A one-dimensional mixture of two Bose gases and one Fermi gas with contact repulsion

Spinless particles fill an infinite line, with ħ = 1, total density 1 and pair potentials λc δ(x − x′). We bound the ground-state energy per particle, E, at λ = 0.02, 0.1, 1 and 2.

Species | Density | Mass | c with A | c with B | c with C
A (boson) | 0.8 | 1 | 4 | 2 | 1
B (boson) | 0.1 | 1 | 2 | 3 | 2
C (fermion) | 0.1 | 2 | 1 | 2 | –

Bounds on E and e(γ) are rounded outwards (lower ones down, upper ones up). Gaps come from the printed numbers.

A Lieb–Liniger gas of density n, inverse mass μ and coupling g has the energy density μn³e(γ)/2, with γ = g/(μn). Here e rises from γ at weak coupling to π²/3, and is enclosed from its integral equation, at the unrounded γ. The lowest state of any symmetry is bosonic, so this is a lower bound for any set of species that share μ and g. Split H into such pieces, where the μ's of those that hold a species add to at most its 1/mass, and the g's of those that hold a pair to at most its λc. The pieces' energies add to a lower bound. Like fermions never meet, so their coupling counts as ∞.

λ | Piece | n | μ | g | γ | e(γ) ≥ | Energy
0.02 | ABC | 1 | 0.2 | 0.02 | 0.100 | 0.08722 | 0.008722
0.02 | AB | 0.9 | 0.29 | 0.02 | 0.0766 | 0.06800 | 0.007188
0.02 | BC | 0.2 | 0.043 | 0.02 | 2.33 | 1.158 | 0.000199
0.02 | A | 0.8 | 0.51 | 0.04 | 0.0980 | 0.08563 | 0.011180
0.02 | C | 0.1 | 0.257 | ∞ | ∞ | 3.289 | 0.000423
So E ≥ 0.02771.
0.1 | ABC | 1 | 0.28 | 0.1 | 0.357 | 0.2747 | 0.03846
0.1 | AB | 0.9 | 0.27 | 0.1 | 0.412 | 0.3103 | 0.03054
0.1 | BC | 0.2 | 0.215 | 0.1 | 2.33 | 1.158 | 0.00100
0.1 | A | 0.8 | 0.45 | 0.2 | 0.556 | 0.3995 | 0.04602
0.1 | C | 0.1 | 0.005 | ∞ | ∞ | 3.289 | 0.00001
So E ≥ 0.1160.
1 | ABC | 1 | 0.33 | 1 | 3.03 | 1.359 | 0.2242
1 | AB | 0.9 | 0.26 | 1 | 4.27 | 1.638 | 0.1552
1 | BC | 0.2 | 0.17 | 0.77 | 22.6 | 2.781 | 0.0019
1 | A | 0.8 | 0.41 | 2 | 6.10 | 1.931 | 0.2027
1 | B | 0.1 | 0.24 | 0.23 | 9.58 | 2.280 | 0.0003
So E ≥ 0.584. Unused coupling: BC 0.23.
2 | ABC | 1 | 0.38 | 2 | 5.26 | 1.811 | 0.3441
2 | AB | 0.9 | 0.28 | 2 | 7.94 | 2.140 | 0.2184
2 | BC | 0.2 | 0.12 | 1.4 | 58.3 | 3.075 | 0.0015
2 | A | 0.8 | 0.34 | 4 | 14.7 | 2.560 | 0.2228
2 | B | 0.1 | 0.22 | 0.6 | 27.3 | 2.858 | 0.0003
So E ≥ 0.787. Unused coupling: BC 0.6.

From above, a group of species shares one Lieb–Liniger wavefunction, with μ averaged over its particles and g over its pairs. Groups that overlap are independent, and add the mean field λc n n′ for each two of their species. Separate domains divide the line; n is then the density inside one, and its energy is weighted by its share.

λ | Group | Domain (share) | n | μ | g | γ | e(γ) ≤ | Energy
0.02 | A | 1 (1) | 0.8 | 1 | 0.08 | 0.100 | 0.08724 | 0.022333
0.02 | B | 1 (1) | 0.1 | 1 | 0.06 | 0.600 | 0.4259 | 0.000213
0.02 | C | 1 (1) | 0.1 | 0.5 | ∞ | ∞ | 3.290 | 0.000823
Mean field adds 0.005200, so E ≤ 0.02857.
0.1 | AB | 1 (1) | 0.9 | 1 | 97/270 | 0.399 | 0.3024 | 0.11022
0.1 | C | 1 (1) | 0.1 | 0.5 | ∞ | ∞ | 3.290 | 0.00082
Mean field adds 0.01000, so E ≤ 0.1211.
1 | AB | 1 (1) | 0.9 | 1 | 97/27 | 3.99 | 1.583 | 0.5770
1 | C | 1 (1) | 0.1 | 0.5 | ∞ | ∞ | 3.290 | 0.0008
Mean field adds 0.1000, so E ≤ 0.678.
2 | A | 1 (0.9) | 8/9 | 1 | 8 | 9.00 | 2.235 | 0.7064
2 | C | 1 (0.9) | 1/9 | 0.5 | ∞ | ∞ | 3.290 | 0.0010
2 | B | 2 (0.1) | 1 | 1 | 6 | 6.00 | 1.919 | 0.0960
Mean field adds 0.1778, so E ≤ 0.982.

Method | λ = 0.02 | λ = 0.1 | λ = 1 | λ = 2
E ≥, pieces of one species (0.02 s per λ) | 0.02336 | 0.0951 | 0.455 | 0.593
E ≥, pieces of up to two species (0.05 s) | 0.02755 | 0.1150 | 0.574 | 0.764
E ≥, pieces of up to three species (0.06 s) | 0.02771 | 0.1160 | 0.584 | 0.787
E ≤, all independent | 0.02857 | 0.1212 | 0.716 | 1.114
E ≤, one group | 1.56269 | 1.5627 | 1.563 | 1.563
E ≤, all apart | 0.04954 | 0.1724 | 0.781 | 1.037
E ≤, best grouping | 0.02857 | 0.1211 | 0.678 | 0.982
best gap/upper bound | 3.0% | 4.2% | 14% | 20%